Josephson array at offset charge 1/4 on the pyrochlore lattice: moment bootstrap

On the infinite pyrochlore lattice (corner-sharing tetrahedra), each site has a phase θ and an integer charge n = −i∂/∂θ. A site has 6 neighbours. With ν = n − 1/4 and θ_ij = θ_i − θ_j,
H = ½ Σ ν_i² − 0.05 Σ_⟨ij⟩ cos θ_ij.
Bound the ground-state energy per site, e.

Bounds and proved ranges are rounded outwards (lower ends down, upper ends up). Gaps come from the rounded bounds.

A first lower bound is an uncertainty relation. Let C + iS = 0.05 Σ_j exp i(θ − θ_j) around a site, so that C² + S² ≤ 0.09. For A = ν − i(0.8)S, A†A ≥ 0 reads ν² ≥ 0.8C − 0.64S². A site's energy is at least ½ν² − ½C ≥ 0.32C² − 0.1C − 0.0288, so e ≥ −0.037. Using instead ν² ≥ 1/16 and C ≤ 0.3 gives −0.11875.

Trial states give the upper bounds 1/32 from mean-field theory, which has n = 0; 0.02918 from a product of clusters of 4 sites. A pair gas starts from n = 0 everywhere, with energy 0.03125. Exciting a bond to the normalized first-order correction to its two sites costs Δ = 1, with matrix element τ = 0.03536. Let ψ be the square root of a distribution that excites disjoint bonds with weight y² each, y = 0.035. As ψ ≥ 0 and no off-diagonal element of H is positive, other hops can be dropped, and a bond that is excited with probability w adds at most w(Δ − 2τ/y). The monomer–dimer recursion gives w ≥ 0.001208. With 3 bonds per site that adds at most −0.00369, so e ≤ 0.02756.

The bootstrap works with the moments of a large periodic lattice's ground state, which stays a ground state when averaged over the space group, complex conjugation and the global phase. Let 1 be a neighbour of site 0, with a prime for another such neighbour, and average over the choices. Products are Weyl-ordered. Then
e = ½⟨ν²⟩ − 0.15⟨cos(θ₀ − θ₁)⟩.
Minimizing this under constraints that the ground state obeys gives a lower bound. For any operators O, the matrix ⟨O†O′⟩ is positive (positivity), and ⟨[H, O]⟩ = 0 (stationarity). As no O can lower the energy, the matrix G(O, O′) = ½⟨O†[H, O′] + O′†[H, O]⟩ is positive too (stability). For example,
⟨[H, ν₀ exp i(θ₀ − θ₁)]⟩ = −0.025 − (1/8)⟨cos(θ₁ − θ₁′)⟩ − ⟨ν₀ν₁ cos(θ₀ − θ₁)⟩ + ⟨ν₀² cos(θ₀ − θ₁)⟩ + 0.025⟨cos(2θ₀ − 2θ₁)⟩ + (1/8)⟨cos(2θ₀ − θ₁ − θ₁′)⟩ = 0
G(exp(iθ), exp(iθ)) = 1/2 + ⟨ν⟩
G(exp(−iθ), exp(−iθ)) = 1/2 − ⟨ν⟩
G(exp i(θ₀ − θ₁), exp i(θ₀ − θ₁)) = 1

The first rung is positivity for the operators 1, ν₀, and ν_j and exp ±iθ_0j for the 6 neighbours j of site 0. Later rungs add stationarity and stability, which grow with the moments in use, and these groups of operators (not counting any that the first rung has):
phases (25 operators): exp iθ within two steps
far (66 operators): ν and exp iθ_ij on bonds with an end within one step
two-step (66 operators): exp iθ_ik for two-step paths ijk that contain site 0
doubles (12 operators): exp 2iθ_ij on bonds at site 0
kicks (76 operators): exp iθ_i times 1, ν_i, ν_j or exp iθ_ij, and adjoints, on the same bonds
currents (24 operators): ν_i exp ±iθ_ij there
integers: ⟨O†N(N − 1)O′⟩ is positive for phase factors O, as N = n₀ or n₀ + n_j is a whole number
Each dual certificate is checked in interval arithmetic. Its residual is controlled by a priori bounds from ⟨ν²⟩ ≤ 0.37, which holds because e is at most the energy of n = 0.

Each row keeps the earlier constraints. Where there was a choice, the first column shows the gap that each candidate would leave, and the best was taken. Gaps to 0.02756 are relative to the best trial state's gain over the state n = 0, which is 1/32 − 0.02756 = 0.00369.
gap if added | added | moments | largest matrix | e ≥ | gap | seconds (other candidates excluded)
– | first rung | 16 | 20 | −0.01712 | 1211% | 0.01
phases 1211%, far 1172%, two-step 1076%, doubles 1126%, kicks 913%, currents 914%, integers 443%, stationarity 1211%, stability 1211% | integers | 86 | 20 | 0.01122 | 443% | 0.02
phases 393%, far 375%, two-step 255%, doubles 418%, kicks 90%, currents 80%, stationarity 321%, stability 443% | currents | 93 | 44 | 0.02459 | 80% | 0.06
phases 80%, far 69%, two-step 44%, doubles 75%, kicks 78%, stationarity 72%, stability 80% | two-step | 534 | 110 | 0.02592 | 44% | 0.5
phases 44%, far 44%, doubles 44%, kicks 44%, stationarity 38%, stability 44% | stationarity | 534 | 110 | 0.02614 | 38% | 0.9
phases 38%, far 37%, doubles 37%, kicks 38%, stability 38% | doubles | 578 | 122 | 0.02621 | 37% | 1
phases 37%, far 35%, kicks 37%, stability 37% | far | 759 | 176 | 0.02628 | 35% | 1
phases 35%, kicks 35%, stability 35% | phases | 759 | 176 | 0.02628 | 35% | 1
kicks 35%, stability 35% | kicks | 759 | 176 | 0.02628 | 35% | 1
– | stability | 837 | 176 | 0.02628 | 35% | 2
The last rung has 41 stationarity equations. Its gap is 875% without integers, 67% without currents, 54% without two-step, 43% without stationarity, 37% without doubles, 37% without far and still 35% without any one of stability, phases or kicks.

Some optimal moments of the first and last rungs follow. They are uncertified, and quantities at an optimum use their unrounded values. Extremizing a moment on the last rung, with the energy held below the best trial state's, proves a range for it. A dash marks a first-rung moment that isn't in e.
moment | first rung | last rung | proved range
⟨ν⟩ | – | −0.246 | −0.255 to −0.216
⟨ν²⟩ | 0.038 | 0.080 | 0.068 to 0.100
⟨cos(θ₀ − θ₁)⟩ | 0.24 | 0.09 | 0.04 to 0.15
⟨ν₀ν₁⟩ | – | 0.058 | 0.040 to 0.063
⟨cos(2θ₀ − 2θ₁)⟩ | – | −0.001 | −0.013 to 0.012
The bounds leave open whether the mean charge ⟨n⟩ = ⟨ν⟩ + 1/4 is exactly 0. In all, 0.02628 ≤ e ≤ 0.02756. Fitted to the last rung's moments, the operator A ≈ ν₀ + 0.25 − 0.065i Σ_j sin θ_0j + 0.0059i Σ_j sin 2θ_0j has ⟨A†A⟩ = 0.0014 before rounding, against 0.080 for its first term alone, so its square is a nearly tight constraint.

With integers, currents, two-step, stationarity and doubles added, at other Josephson couplings:
factor | e ≥ | trial state's e | ⟨ν⟩
1/4 | 0.031003 | 0.031016 | −0.25005 to −0.24992
1/2 | 0.03020 | 0.03032 | −0.2505 to −0.2490
2 | −0.012 | 0.008 | −0.28 to 0.11
4 | −0.157 | −0.127 | −0.27 to 0.23